Weighted clusters for the spin-1/2 Heisenberg model on the bilayer honeycomb lattice, J = (1, 1)

Spins 1/2 sit on the infinite bilayer honeycomb lattice. Its 2D cell has four sites (A1 to A4), and A2(−1,0) is A2 shifted by (−1,0) cells. Each cell's eight bonds form two symmetry classes:
class 1, J₁ = 1: A1–A2, A1–A2(−1,0), A1–A2(0,−1), A3–A4, A3–A4(1,0), A3–A4(0,1) (in a layer, making separate nets)
class 2, J₂ = 1: A1–A4, A2–A3 (rungs, making dimers)
H = Σ J Sᵢ·Sⱼ counts each bond once, with ħ = 1. Bound the ground-state energy per site, e.

Bounds are rounded outwards (lower ones down, upper ones up), and a tiny safety margin can shift even round values. Unless stated otherwise, gaps and percentages come from the printed numbers.

Let c₁, c₂ be the means of ⟨S·S⟩ over each class. Then e = 1.5 c₁ + 0.5 c₂. Adding angular momenta shows 3c₁ + c₂ ≥ −3/2 on a four-arm star (A1, A2, A4, A2(−1,0), A2(0,−1)). Multiplying by 0.5 gives e ≥ −0.7500.

Any state bounds e from above. These repeat a unit along the given cell vectors, perhaps with commuting or disjoint gates on top, so that interval arithmetic can evaluate them on the infinite lattice.
optimized unit | repeated by | e ≤
four unentangled spins | (1,0) (0,1) | −0.5 + 10⁻⁶
four spins with 8 commuting gates exp(−iθSᶻSᶻ), one a bond, in local axes | (1,0) (0,1) | −0.6394
one 12-site cluster | (1,1) (1,−2) | −0.6249
one 12-site cluster joined by three 4-site gates | (1,1) (1,−2) | −0.6598

For Anderson's cluster bound, spread one cell's total couplings, 6 for c₁ and 2 for c₂, over the matching terms in a cluster, to make an operator W. Averaged over its symmetry copies, ⟨W⟩ = 4e in the ground state, so e ≥ λ/4 for its lowest eigenvalue λ. The weights can be tuned, and other terms added with weights that cancel over equivalent places, since neither changes that average. These are six of 44 clusters tried with tuned weights, each the best trade-off of bound and simplicity in its size range, except V, picked as a weaker contrast:
I, A1 with its four neighbours: A1, A4, A2, A2(−1,0), A2(0,−1)
II, A1 with its four neighbours and one further site: A1, A2, A4, A2(−1,0), A2(0,−1), A3
III, A1 with its four neighbours and six further sites: A1, A2, A4, A2(−1,0), A2(0,−1), A3(−1,0), A3(0,−1), A1(1,−1), A1(−1,1), A1(−1,0), A1(0,−1)
IV, A1 with its four neighbours and seven further sites: A1, A2, A4, A2(−1,0), A2(0,−1), A3, A3(−1,0), A3(0,−1), A1(1,−1), A1(−1,1), A1(−1,0), A1(0,−1)
V, a class-1 hexagon with six of its twelve neighbours: A1, A2, A1(1,0), A2(1,−1), A1(1,−1), A2(0,−1), A3, A4, A3(0,−1), A4(1,0), A3(1,−1), A4(1,−1)
VI, a class-2 bond with its six neighbours and eight further sites: A1, A4, A2, A3, A2(−1,0), A2(0,−1), A3(−1,0), A3(0,−1), A1(1,−1), A1(−1,1), A4(1,−1), A4(−1,1), A1(−1,0), A1(0,−1), A4(−1,0), A4(0,−1)

The table has certified lower bounds on e, with the number of free weights in brackets. The gap is from a row's best bound to the best trial state's energy, relative to that energy's magnitude, 0.6598.
cluster | sites | bonds by class | equal weights | tuned weights | added pair terms | added four-site terms | gap | seconds
I | 5 | 3+1 | −0.7501 | none free | none free | none free | 14% | <0.1
II | 6 | 4+2 | −0.8215 | −0.7501 (3) | −0.7501 (6) | −0.7501 (11) | 14% | 0.1
III | 11 | 9+3 | −0.7560 | −0.7240 (5) | −0.6957 (20) | −0.6925 (199)* | 5.0% | 42
IV | 12 | 10+4 | −0.7456 | −0.7155 (7) | −0.6931 (27) | not run | 5.0% | 0.6
V | 12 | 12+6 | −0.7826 | none free | none free | none free | 19% | <0.1
VI | 16 | 14+8 | −0.7776 | −0.7093 (7) | −0.6917 (24) | not run | 4.8% | 29
A * marks a search that stopped early. On VI, tuned weights close 58% of the gap from −0.7776 and added pair terms 15%. The 11 sites of III beat the 12 of V by 0.0901.

Number the sites of IV from 1 to 12. Each row's terms share its weight evenly.
for | terms | equal weight | mean in a ground state of that W | tuned weight
c₁ | 1–2 | 0.6 | −0.419 | 0.7
c₁ | 1–4, 1–5 | 1.2 | −0.272 | 2.4
c₁ | 3–6 | 0.6 | −0.358 | 0.4
c₁ | 3–7, 3–8 | 1.2 | −0.385 | 0.7
c₁ | 4–10, 5–9 | 1.2 | −0.419 | 0.9
c₁ | 4–11, 5–12 | 1.2 | −0.419 | 0.9
c₂ | 1–3 | 0.5 | −0.301 | 1
c₂ | 2–6 | 0.5 | −0.505 | 0.1
c₂ | 4–7, 5–8 | 1 | −0.319 | 0.9
Equal weights let c₁ be −0.419 on 1–2 but −0.272 on the equivalent 1–4. Tuning gives these two terms the weights 0.70 and 1.2, and both means become −0.358 in a mixture of the tuned W's lowest states. For total Sᶻ = 0, 1, 2, 3, 4, W's lowest levels are −2.8631, −2.8631, −2.8631, −2.5656, −1.7684, and no other sector goes below the least of them. With these rounded weights, interval Cholesky factorization proves W ≥ −2.8632, so e ≥ −0.7158. The table's −0.7155 comes from a separate certificate, with the weights tuned to seven decimals.

That optimum still tells apart operators that the lattice makes equivalent. Added terms equalize the sets (a), (b) and (c) in turn, each the best of up to four tried, using 13 of the 20 further free weights.
set | added terms | mean just before its turn | weight
(a) | S·S on 1–9, 1–10 | 0.194 | 0.174
(a) | S·S on 1–11, 1–12 | 0.194 | −1.014
(a) | S·S on 2–4, 2–5 | 0.224 | 0.374
(a) | S·S on 4–5 | 0.187 | −0.603
(a) | S·S on 6–7, 6–8 | 0.236 | 0.369
(a) | S·S on 7–8 | 0.230 | 0.143
(a) | S·S on 9–12, 10–11 | 0.250 | 0.444
(a) | S·S on 11–12 | 0.226 | 0.113
(b) | S·S on 1–6 | 0.201 | −0.316
(b) | S·S on 1–7, 1–8 | 0.221 | 0.392
(b) | S·S on 2–3 | 0.224 | −0.029
(b) | S·S on 3–4, 3–5 | 0.210 | −0.612
(b) | S·S on 7–10, 8–9 | 0.222 | 0.277
(b) | S·S on 7–11, 8–12 | 0.232 | 0.288
(c) | S·S on 2–11, 2–12 | −0.276 | −0.18
(c) | S·S on 4–9, 5–10 | −0.212 | 0.18
The nine earlier weights are now 0.57, 2.037, 0.434, 0.863, 1.116, 0.98, 0.99, −0.051, 1.061. With this rounding, W ≥ −2.7885, so e ≥ −0.6972, a gain of 0.0186. With unrounded weights, the three steps bring 80%, 14% and 6% of the gain. The table's −0.6931 comes from a separate certificate, with all 27 free weights tuned to seven decimals.

The best lower bound is the table's entry for VI with added pair terms, whose certificate isn't printed. So −0.6917 ≤ e ≤ −0.6598, which is 0.1598 to 0.1917 below the unentangled state's −0.5. Quantum Monte Carlo on 896 sites at temperature 1/40 gives an uncertified −0.6668 ± 0.0001, 78% of the way from the lower bound to the upper.
uncertified mean | optimum of cluster VI | best trial state | difference × coefficient in e
c₁ | −0.3385 | −0.3195 | 0.0285
c₂ | −0.3678 | −0.3613 | 0.0033
The last column adds up to 0.0318, which differs from cluster VI's gap of 0.0319 owing to rounding.

Retuning cluster IV, without added terms, at other values of J₂ gives these bounds, beside its uncertified means:
J₂ | e ≥ | c₁ | c₂
0.25 | −0.6148 | −0.40 | −0.17
0.5 | −0.6405 | −0.39 | −0.24
0.75 | −0.6743 | −0.37 | −0.30
1.25 | −0.7636 | −0.34 | −0.41
1.5 | −0.8182 | −0.31 | −0.46
2 | −0.9448 | −0.26 | −0.55
Used as a trial state at another J₂, the original ground state has energy e + (0.5 c₂)(J₂ − 1), which can't be below that row's bound. Since e ≤ −0.6598, J₂ = 2 gives c₂ ≥ (−0.9448 + 0.6598)/0.5 ≥ −0.570 and J₂ = 0.25 gives c₂ ≤ (−0.6148 + 0.6598)/(−0.375) ≤ −0.120.